A one-dimensional cluster A₆B with contact forces

The real line holds six bosons A of mass 1 and one particle B of mass 4. H = Σpᵢ²/2mᵢ + Σgᵢⱼδ(xᵢ − xⱼ) over 21 pairs (ħ = 1), where g(AA) = 1 and g(AB) = −4. Is A₆B stable, and where is the bottom E of its spectrum?

Decimal bounds are rounded outwards (lower ones down, upper ones up). Percentages come from the printed bounds.

A pair of reduced mass μ has the cusp exp(−κ|x|), with κ = −μg: κ(AA) = −1 × 1/2 = −1/2 and κ(AB) = 4 × 4/5 = 16/5. So AB is bound at −½ × 16/5 × 4 = −32/5.

Hall–Post: the internal kinetic energy is the sum of the pairs' relative ones with weights (mᵢ + mⱼ)/10, and each weight divides that pair's energy. Dropping the AA repulsion leaves E ≥ −6 × (32/5)/(1/2) = −384/5 = −76.8000.

Barta: E is at least the least Hψ/ψ of any positive ψ. The product ψ of the 21 cusps cancels every δ, and decays in each gap at the rate a = Σκ of the pairs spanning it. With vᵢ = −∂ᵢ ln ψ/mᵢ, the four orderings up to reflection have
ordering | a | v | Hψ/ψ = −Σ½mv² | probability
AAAAAAB | 7/10, 12/5, 51/10, 44/5, 27/2, 96/5 | −7/10, −17/10, −27/10, −37/10, −47/10, −57/10, 24/5 | −49/200 − 289/200 − 729/200 − 1369/200 − 2209/200 − 3249/200 − 1152/25 = −1711/20 | 0.0032
AAAAABA | 7/10, 12/5, 51/10, 44/5, 27/2, 7/10 | −7/10, −17/10, −27/10, −37/10, −47/10, 16/5, 7/10 | −49/200 − 289/200 − 729/200 − 1369/200 − 2209/200 − 512/25 − 49/200 = −879/20 | 0.0868
AAAABAA | 7/10, 12/5, 51/10, 44/5, 12/5, 7/10 | −7/10, −17/10, −27/10, −37/10, 8/5, 17/10, 7/10 | −49/200 − 289/200 − 729/200 − 1369/200 − 128/25 − 289/200 − 49/200 = −1899/100 | 0.4885
AAABAAA | 7/10, 12/5, 51/10, 51/10, 12/5, 7/10 | −7/10, −17/10, −27/10, 0, 27/10, 17/10, 7/10 | −49/200 − 289/200 − 729/200 − 729/200 − 289/200 − 49/200 = −1067/100 | 0.4215
The least value, in AAAAAAB, proves E ≥ −1711/20 = −85.5500. The probabilities go as 1/Πa, halved for AAABAAA with no separate mirror image, and averaging with their unrounded values gives E ≤ −21077/1180 ≤ −17.8618.

The v need not be a gradient. Squaring ∂ᵢ + mᵢvᵢ proves E ≥ −max Σ½mv² whenever the separation speeds of two neighbours, before and after their exchange, add up to at least −2g: −2 for AA and 8 for AB. The optimum rounds to this, with v reversed and negated in mirror images.
ordering | v | Σ½mv²
AAAAAAB | 0, 0, −0.74, −1.74, −2.74, −3.74, 2.23 | 22.481
AAAAABA | 0, −0.76, −1.76, −2.76, −3.76, 1.4, 3.43 | 22.51765
AAAABAA | −0.7, −1.7, −2.7, −3.7, 0.69, 3.53, 2.53 | 22.5631
AAABAAA | −1.61, −2.61, −3.61, 0, 3.61, 2.61, 1.61 | 22.4363
In AAAABAA, for instance, AA has 2 × (−1) = −2, AB has 4.39 + 3.61 = 8 with AAABAAA and BA has 2.84 + 5.16 = 8 with AAAAABA. Hence E ≥ −22.5631.

For an upper bound, let the rate in a gap depend freely on the two groups that it separates: a = 1.4 for A–A₅B, 15 for B–A₆, 3.7 for A₂–A₄B, 12.1 for AB–A₅, 6.3 for A₃–A₃B and 9.2 for A₂B–A₄.
ordering | probability | v | Σ½mv² | contacts Σga
AAAAAAB | 0.0138 | −1.4, −2.3, −2.6, −2.9, −2.9, −2.9, 3.75 | 47.75 | 1.4 + 3.7 + 6.3 + 9.2 + 12.1 − 60 = −27.3
AAAAABA | 0.1481 | −1.4, −2.3, −2.6, −2.9, −2.9, 2.675, 1.4 | 30.71 | 1.4 + 3.7 + 6.3 + 9.2 − 48.4 − 5.6 = −33.4
AAAABAA | 0.4844 | −1.4, −2.3, −2.6, −2.9, 1.375, 2.3, 1.4 | 18.62 | 1.4 + 3.7 + 6.3 − 36.8 − 14.8 + 1.4 = −38.8
AAABAAA | 0.3537 | −1.4, −2.3, −2.6, 0, 2.6, 2.3, 1.4 | 14.01 | 1.4 + 3.7 − 25.2 − 25.2 + 3.7 + 1.4 = −40.2
The unrounded entries give E ≤ −19.1557, and sums of 3, 8 and 24 such functions, which lack in–out correlation between identical particles, give −19.2159, −19.2919 and −19.3493 (1.3 s).

Against E ≤ −19.3493, relative gaps are 297% for Hall–Post, 342% for Barta and 16% for the unrounded v, whose bound is −22.5138 (20 ms). Dropping the AA repulsion lowers that to −39.898.

The same bound on the fragments gives thresholds of at least −20.7884 for A + A₅B, at least −18.5000 for A₂ + A₄B, at least −15.4727 for A₃ + A₃B, at least −11.5028 for A₂B + A₄, −32/5 for AB + A₅ and 0 for B + A₆. The upper bound is not below the value for A + A₅B, so stability is left open.